A one-dimensional complex A₅B with contact forces

The real line holds five bosons A of mass 3 and charge −1 and one particle B of mass 1 and charge 4. H = Σpᵢ²/2mᵢ + Σgᵢⱼδ(xᵢ − xⱼ) over 15 pairs (ħ = 1), with the charges' products g(AA) = 1 and g(AB) = −4. Is A₅B stable, and where is the bottom E of its spectrum?

Decimal bounds are rounded outwards (lower ones down, upper ones up). Percentages come from the printed bounds.

A pair of reduced mass μ has the cusp exp(−κ|x|), with κ = −μg: κ(AA) = −1 × 3/2 = −3/2 and κ(AB) = 4 × 3/4 = 3. So AB is bound at −½ × 3 × 4 = −6.

Hall–Post: the internal kinetic energy is the sum of the pairs' relative ones with weights (mᵢ + mⱼ)/16, and each weight divides that pair's energy. Dropping the AA repulsion leaves E ≥ −5 × 6/(1/4) = −120.

Barta: E is at least the least Hψ/ψ of any positive ψ. The product ψ of the 15 cusps cancels every δ, and decays in each gap at the rate a = Σκ of the pairs spanning it. With vᵢ = −∂ᵢ ln ψ/mᵢ, the three orderings up to reflection have
ordering | a | v | Hψ/ψ = −Σ½mv²
AAAAAB | −3, −3, 0, 6, 15 | 1, 0, −1, −2, −3, 15 | −3/2 − 3/2 − 6 − 27/2 − 225/2 = −135
AAAABA | −3, −3, 0, 6, −3 | 1, 0, −1, −2, 9, −1 | −3/2 − 3/2 − 6 − 81/2 − 3/2 = −51
AAABAA | −3, −3, 0, −3, −3 | 1, 0, −1, 3, 0, −1 | −3/2 − 3/2 − 9/2 − 3/2 = −9
The least value, in AAAAAB, proves E ≥ −135. The rate between A₂ and A₃B is −3, so ψ is not normalizable and is no trial state.

The v need not be a gradient. Squaring ∂ᵢ + mᵢvᵢ proves E ≥ −max Σ½mv² whenever the separation speeds of two neighbours, before and after their exchange, add up to at least −2g: −2 for AA and 8 for AB. The optimum rounds to this, with v reversed and negated in mirror images.
ordering | v | Σ½mv²
AAAAAB | 0, 0, 0, −0.74, −1.74, 7.46 | 33.1886
AAAABA | 0, −0.42, −1.42, −2.42, 4.1, 2.9 | 33.0938
AAABAA | −0.68, −1.68, −2.68, 1.32, 2.8, 1.8 | 33.192
In AAAAAB, for instance, AA has 2 × 0 = 0, AA has 2 × (−0.74) = −1.48, AA has 2 × (−1) = −2 and AB has 9.2 − 1.2 = 8 with AAAABA. Hence E ≥ −33.192.

For an upper bound, let the rate in a gap depend freely on the two groups that it separates: a = 2.5 for A–A₄B, 9.4 for B–A₅, 5.5 for A₂–A₃B, 8.8 for AB–A₄ and 7.7 for A₃–A₂B.
ordering | probability | v | Σ½mv² | contacts Σga
AAAAAB | 0.0928 | −5/6, −1, −11/15, −11/30, −0.2, 9.4 | 47.79 | 2.5 + 5.5 + 7.7 + 8.8 − 37.6 = −13.1
AAAABA | 0.3489 | −5/6, −1, −11/15, −11/30, 6.3, 5/6 | 24.44 | 2.5 + 5.5 + 7.7 − 35.2 − 10 = −29.5
AAABAA | 0.5583 | −5/6, −1, −11/15, 2.2, 1, 5/6 | 8.310 | 2.5 + 5.5 − 30.8 − 22 + 2.5 = −42.3
The unrounded entries give E ≤ −17.5233, and sums of 3, 8 and 24 such functions, which lack in–out correlation between identical particles, give −17.9885, −18.2614 and −18.4890 (0.61 s).

Against E ≤ −18.4890, relative gaps are 549% for Hall–Post, 630% for Barta and 79% for the unrounded v, whose bound is −33.1590 (8 ms). Dropping the AA repulsion lowers that to −46.875.

The same bound on the fragments gives thresholds of at least −27.1440 for A + A₄B, at least −20.4848 for A₂ + A₃B, at least −13.2426 for A₃ + A₂B, −6 for AB + A₄ and 0 for B + A₅. The upper bound is not below the value for A + A₄B, so stability is left open.